CH₂⁷⁺ as a scalene triangle: a two-sided bound from Temple's inequality, with the next level bounded by Sturmians

An electron moves around these fixed nuclei, with positions (x, y, z) in bohr:
  1: charge 6 at (0, 0, 0)
  2: charge 1 at (0.01, −0.15, 0)
  3: charge 1 at (0.17, −0.07, 0)
E is the ground-state energy. In atomic units, without the constant repulsion between the nuclei, H = −∇²/2 + V, where V is the sum over the nuclei of −(charge)/(distance from the nucleus). Write Δ for ∇².
A variational calculation with many Gaussians gives E ≈ −27.377 (computed). It guides the search, but the proof does not rely on it. The task is to bound E from both sides, without a basis set. Proved bounds are rounded outwards at each step, and the window comes from the printed bounds.

Let E₁ be the next level among states that are even in z, as the lowest one is. On these states (H − E)(H − E₁) ≥ 0, as no level lies between. For a trial state with mean ⟨H⟩ < E₁ and variance σ² = ⟨H²⟩ − ⟨H⟩², that gives
  ⟨H⟩ − σ²/(E₁ − ⟨H⟩) ≤ E ≤ ⟨H⟩ (Temple's inequality).
E₁ may be replaced by a proved lower bound that is still above ⟨H⟩, but not by a variational estimate, which is too high. So first bound E₁ from below.

Let T = (k² − ∇²)/2. By the Birman–Schwinger principle, H has as many levels below −k²/2 as −kT⁻¹V has eigenvalues above k. For one nucleus of charge Z, that operator's eigenvalues are Z/n, and its eigenfunctions are the Sturmians of shell n, which are hydrogen-like orbitals that all have the exponent k. Keep the shells n ≤ N on each nucleus, and raise its other eigenvalues to Z/(N + 1). In the inner product ⟨f|T|g⟩, that gives
  −kT⁻¹V ≤ C + F,
where the number C is the sum of Z/(N + 1) over the nuclei, and F is the sum of Z(1/n − 1/(N + 1)) times the projection on each shell that is kept. F has finite rank, so its eigenvalues are those of a small matrix of the Sturmians' overlaps. These are polynomials times exponentials, such as (1 + kR) exp(−kR) for two 1s Sturmians a distance R apart. If C plus F's second largest eigenvalue on these states is at most k, then E₁ ≥ −k²/2. Each step tries one more shell on each group of nuclei, up to N = 3, and keeps the best if it gains enough. Here are the smallest such k, rounded up, as shells are added, where N is listed for the groups of nuclei {1}, {2} and {3}:
  N | size of the matrix | C | k | F's two largest eigenvalues | −k²/2, rounded down
  1, 1, 1 | 3 | 4.000 | 4.17 | 3.755, 0.165 | −8.70
One more step, not shown, raises the bound by less than 5% of its distance from the computed E, so it is not kept. At k = 4.17, the condition was verified in interval arithmetic, which proves E₁ ≥ −8.7.

Terms that are alike share a coefficient, and are written as sums:
  Σ is over all the nuclei
  Σ_A is over nucleus 1
  Σ_B is over nucleus 2
  Σ_K is over the pair (1, 2), 0.15 apart
  Σ_L is over the pair (1, 3), 0.18 apart
  Σ_M is over the pair (2, 3), 0.18 apart
  Σ_T is over the triple (1, 2, 3)
Inside a sum, a, b and d are the electron's distances from the first, second and third nucleus. So |∇a| = 1 and Δa = 2/a, and c = ∇a·∇b is the cosine of the angle between the directions to the two nuclei. Also r² = x² + y² + z².

Now take ψ = P, with P a combination of Slater-like functions, so that Hψ = VP − ΔP/2. The variance is the mean square of Hψ/ψ − ⟨H⟩, the deviation of the local energy. The tables of regions show where that is large, but do not steer the search. Each round scans a fixed list of functions, with exponents and constants sized from the variational calculation, skipping any that are nearly combinations of those in use. Of the candidates that do not raise ⟨H⟩ too far, it keeps the one that gives the least σ². The others shown are sampled afterwards, favouring a low σ² or ⟨H⟩ but leaving out near-ties with the one kept. These rounds are only computed, and the last state is then treated rigorously.

Using the computed E, draw an exponent at random near 0.9√(−2E), and round it. Start with equal orbitals on all the nuclei, P = Σ(exp(−6.3a)).
Then ⟨H⟩ ≈ −24.7 and σ² ≈ 290. Temple's correction is about 290/16 ≈ 18.

Round 1. The variance comes from these regions:
  region | probability | share of σ² | mean deviation there
  within 0.05 of nucleus 1 | 1% | 27% | −70
  within 0.05 of nucleus 2 | 1% | 20% | 50
  within 0.05 of nucleus 3 | 1% | 24% | 60
  in between | 76% | 29% | −1
  over 0.3 from every nucleus | 21% | under 0.5% | 1.6
Some of the candidates have these Laplacians:
  f = Σ_M(exp(−6.3b)/(0.2 + a)), Δf = Σ_M((−12.6/(b(0.2 + a)) + 39.69/(0.2 + a) − 2/(a(0.2 + a)²) + 12.6c/(0.2 + a)² + 2/(0.2 + a)³) exp(−6.3b)).
  f = Σ_A(exp(−6.3a)/(0.2 + a)), Δf = Σ_A((−12.6/(a(0.2 + a)) + 39.69/(0.2 + a) − 2/(a(0.2 + a)²) + 12.6/(0.2 + a)² + 2/(0.2 + a)³) exp(−6.3a)).
  f = Σ_K(exp(−6.3a)/(0.5 + b)), Δf = Σ_K((−12.6/(a(0.5 + b)) + 39.69/(0.5 + b) − 2/(b(0.5 + b)²) + 12.6c/(0.5 + b)² + 2/(0.5 + b)³) exp(−6.3a)).
  f = exp(−6.3√(0.03 + r²)), Δf = (39.69r²/(0.03 + r²) + 6.3r²/((0.03 + r²)√(0.03 + r²)) − 18.9/√(0.03 + r²)) exp(−6.3√(0.03 + r²)).
With the coefficients that minimize σ² for each of the 90 candidates, the results include:
  function | its coefficient | ⟨H⟩ | σ²
  Σ_M(exp(−6.3b)/(0.2 + a)) | −0.34 | −25.34 | 149
  Σ_A(exp(−6.3a)/(0.2 + a)) | 0.35 | −26.49 | 122
  Σ_K(exp(−6.3a)/(0.5 + b)) | 8.9 | −27.19 | 33.3
  exp(−6.3√(0.03 + r²)) | 3.9 | −25.53 | 222
Keep Σ_K(exp(−6.3a)/(0.5 + b)). Rounded, P = Σ(exp(−6.3a)) + 9 Σ_K(exp(−6.3a)/(0.5 + b)).
Then ⟨H⟩ ≈ −27.2 and σ² ≈ 33. Temple's correction is about 33/19 ≈ 1.7.

Round 2. The variance comes from these regions:
  region | probability | share of σ² | mean deviation there
  within 0.05 of nucleus 1 | 3% | 3% | 2
  within 0.05 of nucleus 2 | 1% | 59% | 32
  within 0.05 of nucleus 3 | 1% | under 0.5% | −4.1
  in between | 81% | 38% | −0.5
  over 0.3 from every nucleus | 14% | under 0.5% | −0.2
Some of the candidates have these Laplacians:
  f = Σ_K(exp(−3.15a − 3.15b)), Δf = Σ_K((−6.3/a − 6.3/b + 19.845(1 + c)) exp(−3.15a − 3.15b)).
  f = Σ_K(exp(−6.3b)/(0.2 + a)), Δf = Σ_K((−12.6/(b(0.2 + a)) + 39.69/(0.2 + a) − 2/(a(0.2 + a)²) + 12.6c/(0.2 + a)² + 2/(0.2 + a)³) exp(−6.3b)).
  f = Σ_K(exp(−3.15a − 6.3b)), Δf = Σ_K((−6.3/a − 12.6/b + 9.9225(5 + 4c)) exp(−3.15a − 6.3b)).
  f = Σ_M((b² − a²) exp(−10b)), Δf = Σ_M((20a²/b − 60b − 100a² + 40ac + 100b²) exp(−10b)).
  f = Σ_M((a² − b²) exp(−20a)), Δf = Σ_M((−120a + 40b²/a + 400a² − 400b² + 80bc) exp(−20a)).
  f = Σ_K(exp(−5a − 5b)), Δf = Σ_K((−10/a − 10/b + 50 + 50c) exp(−5a − 5b)).
With the coefficients that minimize σ² for each of the 89 candidates, the results include:
  function | its coefficient | ⟨H⟩ | σ²
  Σ_K(exp(−3.15a − 3.15b)) | −1.9 | −27.24 | 29.5
  Σ_K(exp(−6.3b)/(0.2 + a)) | −0.63 | −27.35 | 4.55
  Σ_K(exp(−3.15a − 6.3b)) | −2.6 | −27.33 | 6.11
  Σ_M((b² − a²) exp(−10b)) | −6.1 | −27.21 | 32.9
  Σ_M((a² − b²) exp(−20a)) | 19 | −27.24 | 17.0
  Σ_K(exp(−5a − 5b)) | −5.1 | −27.33 | 3.82
Keep Σ_K(exp(−5a − 5b)). Rounded, P = Σ(exp(−6.3a)) + 8 Σ_K(exp(−6.3a)/(0.5 + b)) − 5 Σ_K(exp(−5a − 5b)).
Then ⟨H⟩ ≈ −27.33 and σ² ≈ 3.9. Temple's correction is about 3.9/19 ≈ 0.21.

Round 3. The variance comes from these regions:
  region | probability | share of σ² | mean deviation there
  within 0.05 of nucleus 1 | 3% | 23% | 3
  within 0.05 of nucleus 2 | 1% | 6% | 2.6
  within 0.05 of nucleus 3 | 1% | 10% | 3
  in between | 79% | 49% | −0.5
  over 0.3 from every nucleus | 16% | 12% | 1.5
Some of the candidates have these Laplacians:
  f = Σ_B(exp(−20a)), Δf = Σ_B((400 − 40/a) exp(−20a)).
  f = Σ_A(a² exp(−10a)), Δf = Σ_A((6 − 60a + 100a²) exp(−10a)).
  f = Σ_K(exp(−3.15a − 3.15b)/(a + b)), Δf = Σ_K((−6.3/(a(a + b)) − 6.3/(b(a + b)) + 19.845(1 + c)/(a + b) − 2/(a(a + b)²) − 2/(b(a + b)²) + 12.6(1 + c)/(a + b)² + 4(1 + c)/(a + b)³) exp(−3.15a − 3.15b)).
  f = Σ_L((a − b)² exp(−3.15a − 3.15b)), Δf = Σ_L((4(a − b)/a − 6.3(a − b)²/a − 4(a − b)/b − 6.3(a − b)²/b + 4(1 − c) + 19.845(1 + c)(a − b)²) exp(−3.15a − 3.15b)).
  f = r² exp(−6.3√(0.03 + r²)), Δf = (6 + 39.69r⁴/(0.03 + r²) + 6.3r⁴/((0.03 + r²)√(0.03 + r²)) − 44.1r²/√(0.03 + r²)) exp(−6.3√(0.03 + r²)).
With the coefficients that minimize σ² for each of the 88 candidates, the results include:
  function | its coefficient | ⟨H⟩ | σ²
  Σ_B(exp(−20a)) | −0.12 | −27.331 | 3.59
  Σ_A(a² exp(−10a)) | no gain (meaning under about 1%)
  Σ_K(exp(−3.15a − 3.15b)/(a + b)) | −0.13 | −27.344 | 2.21
  Σ_L((a − b)² exp(−3.15a − 3.15b)) | −9.7 | −27.326 | 1.85
  r² exp(−6.3√(0.03 + r²)) | −5.0 | −27.360 | 3.19
Keep Σ_L((a − b)² exp(−3.15a − 3.15b)). Rounded, P = Σ(exp(−6.3a)) + 7.3 Σ_K(exp(−6.3a)/(0.5 + b)) − 5 Σ_K(exp(−5a − 5b)) − 10 Σ_L((a − b)² exp(−3.15a − 3.15b)).
Then ⟨H⟩ ≈ −27.33 and σ² ≈ 1.9. Temple's correction is about 1.9/19 ≈ 0.10.

Round 4. The variance comes from these regions:
  region | probability | share of σ² | mean deviation there
  within 0.05 of nucleus 1 | 3% | 7% | within ±0.05
  within 0.05 of nucleus 2 | 1% | 4% | 1.0
  within 0.05 of nucleus 3 | 1% | 5% | −3.8
  in between | 79% | 52% | −0.4
  over 0.3 from every nucleus | 16% | 32% | 1.8
Some of the candidates have these Laplacians:
  f = Σ_M((a + b) exp(−3.15a − 3.15b)), Δf = Σ_M((2/a − 6.3(a + b)/a + 2/b − 6.3(a + b)/b − 12.6(1 + c) + 19.845(1 + c)(a + b)) exp(−3.15a − 3.15b)).
  f = Σ_K((a + b)² exp(−3.15a − 3.15b)), Δf = Σ_K((4(a + b)/a − 6.3(a + b)²/a + 4(a + b)/b − 6.3(a + b)²/b + 4(1 + c) − 25.2(1 + c)(a + b) + 19.845(1 + c)(a + b)²) exp(−3.15a − 3.15b)).
  f = Σ_M((b² − a²) exp(−20b)), Δf = Σ_M((40a²/b − 120b − 400a² + 80ac + 400b²) exp(−20b)).
With the coefficients that minimize σ² for each of the 87 candidates, the results include:
  function | its coefficient | ⟨H⟩ | σ²
  Σ_M((a + b) exp(−3.15a − 3.15b)) | −1.4 | −27.371 | 0.606
  Σ_K((a + b)² exp(−3.15a − 3.15b)) | −1.3 | −27.365 | 0.751
  Σ_T((a + b + d) exp(−2.1a − 2.1b − 2.1d)) | −0.97 | −27.371 | 0.620
  Σ_M((b² − a²) exp(−20b)) | −2.2 | −27.330 | 1.76
Keep Σ_M((a + b) exp(−3.15a − 3.15b)). Rounded, P = Σ(exp(−6.3a)) + 6.3 Σ_K(exp(−6.3a)/(0.5 + b)) − 5 Σ_K(exp(−5a − 5b)) − 12 Σ_L((a − b)² exp(−3.15a − 3.15b)) − 1.4 Σ_M((a + b) exp(−3.15a − 3.15b)).
Then ⟨H⟩ ≈ −27.371 and σ² ≈ 0.61. Temple's correction is about 0.61/19 ≈ 0.032.

Round 5. The variance comes from these regions:
  region | probability | share of σ² | mean deviation there
  within 0.05 of nucleus 1 | 2% | 24% | 1.0
  within 0.05 of nucleus 2 | 1% | 9% | −0.2
  within 0.05 of nucleus 3 | 1% | 2% | 0.8
  in between | 81% | 50% | −0.2
  over 0.3 from every nucleus | 15% | 15% | 0.6
Some of the candidates have these Laplacians:
  f = exp(−10√(0.03 + r²)), Δf = (100r²/(0.03 + r²) + 10r²/((0.03 + r²)√(0.03 + r²)) − 30/√(0.03 + r²)) exp(−10√(0.03 + r²)).
  f = Σ_L(b² exp(−6.3a)), Δf = Σ_L((6 − 12.6b²/a + 39.69b² − 25.2bc) exp(−6.3a)).
  f = Σ_A(a exp(−10a)), Δf = Σ_A((2/a − 40 + 100a) exp(−10a)).
With the coefficients that minimize σ² for each of the 86 candidates, the results include:
  function | its coefficient | ⟨H⟩ | σ²
  Σ_M((b² − a²) exp(−20b)) | no gain
  exp(−10√(0.03 + r²)) | 1.2 | −27.373 | 0.336
  Σ_L(b² exp(−6.3a)) | −1.1 | −27.373 | 0.536
  Σ_A(a exp(−10a)) | 1.5 | −27.372 | 0.417
Keep exp(−10√(0.03 + r²)). Rounded, P = Σ(exp(−6.3a)) + 6.7 Σ_K(exp(−6.3a)/(0.5 + b)) − 5.2 Σ_K(exp(−5a − 5b)) − 11 Σ_L((a − b)² exp(−3.15a − 3.15b)) − 1.44 Σ_M((a + b) exp(−3.15a − 3.15b)) + exp(−10√(0.03 + r²)).
Then ⟨H⟩ ≈ −27.373 and σ² ≈ 0.34. Temple's correction is about 0.34/19 ≈ 0.018.
One more round still finds a gain, but only five rounds were planned, so stop here.

For the last state kept, integration with interval arithmetic on boxes, with separate bounds at the nuclei and far away, gives −27.3744 ≤ ⟨H⟩ ≤ −27.3713 and σ² ≤ 0.347. Temple's correction is at most 0.347/18.6 ≤ 0.0187, which proves −27.3931 ≤ E ≤ −27.3713, a window of 0.022.